Closed-form bounds for tetraphenylethylene in the Hubbard model

The molecule is C₂₆H₂₀, with the SMILES c1ccc(C(=C(c2ccccc2)c2ccccc2)c2ccccc2)cc1. Its 26 carbons, numbered in that order, have one π orbital each, and the 29 bonds are 1–2–…–12, 13–14–15–16–17–18, 19–20–21–22–23–24, 25–26, 1–26, 4–25, 5–19, 6–13, 7–12, 13–18 and 19–24. The Hamiltonian is H = −t Σ hᵢⱼ + U Σ nᵢ↑nᵢ↓, where hᵢⱼ = Σσ (c†ᵢσ cⱼσ + h.c.) hops along a bond. Here t = 1 and U = 12, so energies are in units of t.

We bracket E₀, the lowest energy of this finite lattice model with 26 π electrons, from the bond graph and its spectrum. Working figures are rounded, while bounds come from interval arithmetic.

Bounds are rounded outwards (lower ones down, upper ones up), and working figures to the nearest. Gaps and percentages come from the printed bounds, and a percentage after “at least” is rounded down.

The graph is bipartite, with the 13 atoms 1, 3, 5, 7, 9, 11, 13, 15, 17, 20, 22, 24 and 25 on one sublattice and 13 on the other, so by Lieb's theorem the ground state has spin 0. Its adjacency matrix A has no zero eigenvalues, and the eigenvalues are ±x, where y = x² solves y¹³ − 29y¹² + 368y¹¹ − … − 256 = 0. So x = 2.45619, 2.14665, 2 (twice), 1.60528, 1.28313, 1 (six times) and 0.36831. Dropping the repulsion gives E₀ ≥ −2Σx ≥ −35.720.

Langer and Mattis's bound splits H − 78 by spin, into two copies of Tσ + 3Σsᵢ(nᵢσ − ½), where Tσ is one spin's hopping and sᵢ = 2nᵢ,−σ − 1 = ±1 is conserved. With s the diagonal matrix of those signs, each is at least −½tr√(A² + 9 − 3(As + sA)). Changing sign on one sublattice reverses only the last term, so by concavity it can be dropped:
E₀ ≥ 78 − tr√(A² + 9) ≈ 78 − 2(3.8772 + 3.6889 + 2×3.6056 + 3.4025 + 3.2629 + 6×3.1623 + 3.0225) = −8.8780, and the certified bound is E₀ ≥ −8.878.

Counting closed walks avoids the eigenvalues. From tr A² = 58, Jensen's inequality gives E₀ ≥ 78 − 26√(29/13 + 9) ≥ −9.133. The graph has 29 bonds, 38 two-bond paths, 52 three-bond paths, six three-armed stars and four 6-cycles, so tr A⁴ = 2×29 + 4×38 = 210 and tr A⁶ = 2×29 + 12×38 + 6×52 + 12×6 + 12×4 = 946. The Gauss rule with these moments of y = x² has nodes at the roots of 131y² − 776y + 673, 1.0553 and 4.8684, with weights 17.9847 and 8.0153. It can only overestimate √(y + 9), whose fourth derivative is negative, so E₀ ≥ −8.879, which recovers 99.6% of the 0.255 that Jensen lost.

For upper bounds, let the two spins fill the negative levels of −A with opposite staggered potentials ±Δ. At Δ = 5.8, with ω = √(x² + Δ²), each eigenvalue ±x contributes −x²/ω to the hopping energy and Δ/ω to the total staggered moment.

x | eigenvalues | ω | x²/ω | Δ/ω
2.45619 | 2 | 6.29864 | 0.95781 | 0.92083
2.14665 | 2 | 6.18451 | 0.74510 | 0.93783
2.00000 | 4 | 6.13514 | 0.65198 | 0.94537
1.60528 | 2 | 6.01805 | 0.42820 | 0.96377
1.28313 | 2 | 5.94024 | 0.27716 | 0.97639
1.00000 | 12 | 5.88558 | 0.16991 | 0.98546
0.36831 | 2 | 5.81168 | 0.02334 | 0.99799

The hopping energy is −9.51006, and the moment per atom is m = 0.969255. Each atom's double occupancy is (1 − mᵢ²)/4, and uneven moments only lower the total, so this spin-density wave's repulsion is at most 78(1 − m²) ≈ 4.72249, and E₀ ≤ −4.787.

A product of singlets puts the six-electron ground state on the hexagons {1, 2, 3, 4, 25, 26}, {7, 8, 9, 10, 11, 12}, {13, 14, 15, 16, 17, 18} and {19, 20, 21, 22, 23, 24} (at most −1.3998 each) and the two-electron one on 5–6 (6 − √40 = −0.3246). The other four bonds average to zero, so E₀ ≤ −5.923.

With the product of singlets, −8.878 ≤ E₀ ≤ −5.923, a gap of 50% of that state's binding energy from separate atoms. A matrix-product state of bond dimension 200 reaches −6.373, so at least 15% of that gap is on the upper side. Redoing the closed-form constructions at other U, with Δ retuned (to 0, the free determinant, for U ≤ 2), gives:

U | E₀ ≥ | ≤ spin-density wave | ≤ product of singlets | gap to the best of these
0.5 | −32.655 | −32.469 | −30.866 | 0.57%
1 | −29.946 | −29.219 | −27.965 | 2.5%
2 | −25.443 | −22.719 | −22.873 | 11%
4 | −19.123 | −13.433 | −15.503 | 23%
8 | −12.299 | −7.099 | −8.664 | 42%
16 | −6.889 | −3.605 | −4.487 | 54%